A strict-correlation bound on the ground state of five electrons hopping on 12 sites of a simple cubic lattice

A finite lattice model has five spin-polarized electrons, at most one per site. The sites are A (1,0,0), B (0,0,1), C (1,0,1), D (2,0,1), E (0,1,1), F (1,1,1), G (0,0,2), H (1,0,2), J (0,1,2), K (1,1,2), L (0,0,3), M (0,0,4). The Coulomb pair energy 120/r is rounded to w = 120, 85, 69, 60, 54, 49, 42, 40, 38, 36, 33, 29 at squared distances r² = 1, 2, 3, 4, 5, 6, 8, 9, 10, 11, 13, 17. An attraction −w to H (−170 on the site itself) gives the rounded site energies v = A −60, B −85, C −120, D −85, E −69, F −85, G −120, H −170, J −85, K −120, L −85, M −54. With n_i counting the particles on site i, the Hamiltonian is Ĥ = T + Σ v_i n_i + W, where W is the total repulsion and T hops with amplitude −t = −50 along the bonds AC, BC, BE, BG, CD, CF, CH, EF, EJ, FK, GH, GJ, GL, HK, JK, LM. E₀ is its lowest eigenvalue.

Bounds are rounded outwards (lower ones down, upper ones up). Gaps come from the printed numbers.

The pair energies are
   B   C   D   E   F   G   H   J   K   L   M
A 85 120  85  69  85  54  60  49  54  38  29
B    120  60 120  85 120  85  85  69  60  40
C        120  85 120  85 120  69  85  54  38
D             54  85  54  85  49  69  42  33
E                120  85  69 120  85  54  38
F                     69  85  85 120  49  36
G                        120 120  85 120  60
H                             85 120  85  54
J                                120  85  54
K                                     69  49
L                                        120

Upper bounds. Without hopping, the best configuration (list of occupied sites) is ADHJM, with repulsion 85 + 60 + 49 + 29 + 85 + 49 + 33 + 85 + 54 + 54 = 583 and site energy −454, so E₀ ≤ 129. A trial vector from diagonalizing 792 states gives E₀ ≤ −141.28, with ⟨n⟩ = A 0.23, B 0.35, C 0.35, D 0.40, E 0.46, F 0.33, G 0.50, H 0.60, J 0.18, K 0.53, L 0.28, M 0.80 (rounding makes them total 5.01). Gaps are relative to the 270.28 that hopping gains.

Lower bounds. For any potential u, Ĥ = (T + Σ (v_i + u_i) n_i) + (W − Σ u_i n_i). The first part describes free fermions, and is at least the sum of its lowest filled levels, which are rounded down here. The second is classical, and is at least its minimum over the 792 configurations.
1. Take u = 0. The filled levels sum to −272.93 − 184.11 − 166.93 − 166.03 − 115.56 = −905.56. The classical minimum is 561, at ADEGM. So E₀ ≥ −344.56 (gap 75%).
2. Take u = −v, which leaves bare hopping. The filled levels sum to −157.08 − 83.58 − 68.88 − 50.00 − 33.16 = −392.70. The classical minimum is 583 − 454 = 129, at ADHJM. So E₀ ≥ −263.70 (gap 45%).
3. Take the mean field of the trial occupations, Σ_{j≠i} w_ij ⟨n_j⟩, rounded and shifted: u = (92, 172, 206, 89, 137, 179, 180, 177, 202, 159, 157, 0). The filled levels sum to −97.92 − 72.20 − 25.99 − 0.93 + 7.55 = −189.49. The classical minimum is 685 − 799 = −114, at BDFJL. So E₀ ≥ −303.49 (gap 60%).
4. Maximize over u, which is Kohn–Sham theory with the strictly correlated functional, and round: u = (8, 78, 105, 22, 56, 84, 107, 128, 77, 102, 84, 0). The filled levels sum to −174.91 − 109.94 − 91.02 − 72.47 − 58.61 = −506.95. The classical minimum is 725 − 400 = 325, at ABHKL (tied with 10 others). So E₀ ≥ −181.95 (gap 15%).

Before u is rounded, mixtures of the free ground states and of the classical minima share one density, A 0.22, B 0.39, C 0.41, D 0.35, E 0.47, F 0.34, G 0.48, H 0.57, J 0.24, K 0.50, L 0.31, M 0.73 (uncertified; rounding makes them total 5.01). The determinant of the filled levels is itself a trial state, with energy at most −132.2. The gap of 40.67 has two sources: the trial vector lies 5.84 above step 4's sum of levels and 34.83 above its classical minimum. Eight of the vector's likeliest configurations are
configuration | repulsion W | Σu | W − Σu above its minimum | probability
CEGKM | 695 | 370 | 0 | 0.042
DEGKM | 612 | 287 | 0 | 0.040
DEGHM | 652 | 313 | 14 | 0.024
BDFHM | 648 | 312 | 11 | 0.022
AEGKM | 608 | 273 | 10 | 0.021
BDHKM | 664 | 330 | 9 | 0.020
DFGHM | 681 | 341 | 15 | 0.019
CEGHM | 754 | 396 | 33 | 0.019

Changing the hopping, with u optimized anew and each gap relative to that hopping's gain:
t | E₀ ≥, with u = 0 | E₀ ≥, best u | E₀ ≤ | gap
2 | −55.4 | 125.08 | 127.76 | 216%
8 | −72.3 | 102.78 | 113.22 | 66%
20 | −135.4 | 35.21 | 59.66 | 35%
50 | −344.6 | −181.95 | −141.28 | 15%
80 | −571.7 | −411.81 | −364.94 | 9.5%
200 | −1505.0 | −1346.68 | −1292.67 | 3.8%